Two equal rooms joined by two doors

The hard box 0 < x < 10, 0 < y < 8 has a thin hard wall at x = 5, open for 1 < y < 3 and 4 < y < 6. Bound the lowest levels of the continuum −∇².

Bounds, including those on the lowest level's shift, are rounded outwards (lower ones down, upper ones up). Gaps and the shift come from the printed numbers.

Without the wall, the first levels are 41π²/1600 = 0.2529 and 89π²/1600 = 0.548997. With the doors shut, the first is 89π²/1600 = 0.548997. At energy E, the mode sin qy with q = mπ/8 has κ = √(q² − E), and with unit value at the wall and zero at both ends, its slope drops there by D = 2κ coth 5κ.

Weinstein's method lowers the levels by relaxing ψ = 0 on the wall to the single condition ∫gψ dy = 0. Take g = 1 on (0, 0.75), 6 on (0.75, 1), 11 on (3, 3.25), 5 on (3.25, 3.75), 12 on (3.75, 4), 11 on (6, 6.25) and 2 on (6.25, 8), so that G = ∫g sin qy dy = [1 + 5 cos(3q/4) − 6 cos(q) + 11 cos(3q) − 6 cos(13q/4) + 7 cos(15q/4) − 12 cos(4q) + 11 cos(6q) − 9 cos(25q/4) − 2 cos(8q)]/q. At E = 0.453:

m | κ | D | G | G²/D ≤
1 | 0.546615i | −2.5255 | 11.6483 | −53.72
2 | 0.40478 | 0.8383 | −0.631 | 0.48
3 | 0.9669 | 1.934 | −0.123 | 0.01
4 | 1.4193 | 2.839 | −6.112 | 13.16
5 | 1.8445 | 3.689 | 6.337 | 10.89
6 | 2.258 | 4.516 | 8.511 | 16.05
7 | 2.665 | 5.330 | −1.480 | 0.42
8 | 3.0686 | 6.137 | −2.453 | 0.99
9 | 3.4696 | 6.939 | 1.043 | 0.16
10 | 3.869 | 7.738 | 0.219 | 0.01

The later terms add at most 11.24, for a total of at most −0.31. A negative total means that the constraint removes the one level below E, so λ₁ ≥ 0.453. From above, let ψ solve −∇²ψ = Eψ in each room. Across the doors it is piecewise linear, with 0 at the ends and 4 at 1.5, 5 at 2, 5 at 2.5, 6 at 4.5, 6 at 5 and 5 at 5.5. Its transform is F = [−8 sin(q) + 6 sin(3q/2) + 2 sin(2q) + 10 sin(5q/2) − 10 sin(3q) − 12 sin(4q) + 12 sin(9q/2) + 2 sin(5q) + 8 sin(11q/2) − 10 sin(6q)]/q². At E = 0.472:

m | κ | D | F | F²D ≤
1 | 0.56373i | −3.369 | 12.709 | −544.1
2 | 0.3806 | 0.7958 | 1.065 | 1.0
3 | 0.9570 | 1.914 | 1.032 | 2.1
4 | 1.4126 | 2.825 | 6.206 | 108.9
5 | 1.8394 | 3.679 | −5.315 | 104.0
6 | 2.254 | 4.508 | −7.257 | 237.5
7 | 2.6617 | 5.323 | 1.307 | 9.1
8 | 3.0656 | 6.131 | 0.811 | 4.1
9 | 3.467 | 6.934 | −0.363 | 1.0
10 | 3.8664 | 7.733 | 0.778 | 4.7

The later terms add at most 67.9, for a total of at most −3.8. This has the sign of ∫|∇ψ|² − Eψ², so λ₁ ≤ 0.472. With several functions of each kind the sums become matrices, whose negative eigenvalues count the levels. The first row below starts afresh, with a constant g on each piece of wall and a single hat function in each door, and later rows subdivide these, most finely near the wall's tips. Levels that the first row already fixes to within 0.05% are left out.

functions g, ψ | λ₁ | λ₃ | λ₅ | λ₁'s gap/shift | time
3, 2 | 0.438 to 0.485 | 0.853 to 0.934 | 1.31 to 1.47 | 53% | 0.2 s
11, 10 | 0.455 to 0.466 | 0.897 to 0.910 | 1.369 to 1.401 | 12% | 0.2 s
21, 18 | 0.4589 to 0.4617 | 0.9020 to 0.9055 | 1.380 to 1.390 | 3.2% | 0.3 s
45, 38 | 0.46017 to 0.46041 | 0.9035 to 0.9039 | 1.384 to 1.386 | 0.27% | 0.6 s

The shift of λ₁ from the shut room is 0.08858 to 0.08883, and the table divides by the first. This shift is also the splitting from the lowest odd state, since that ignores the doors.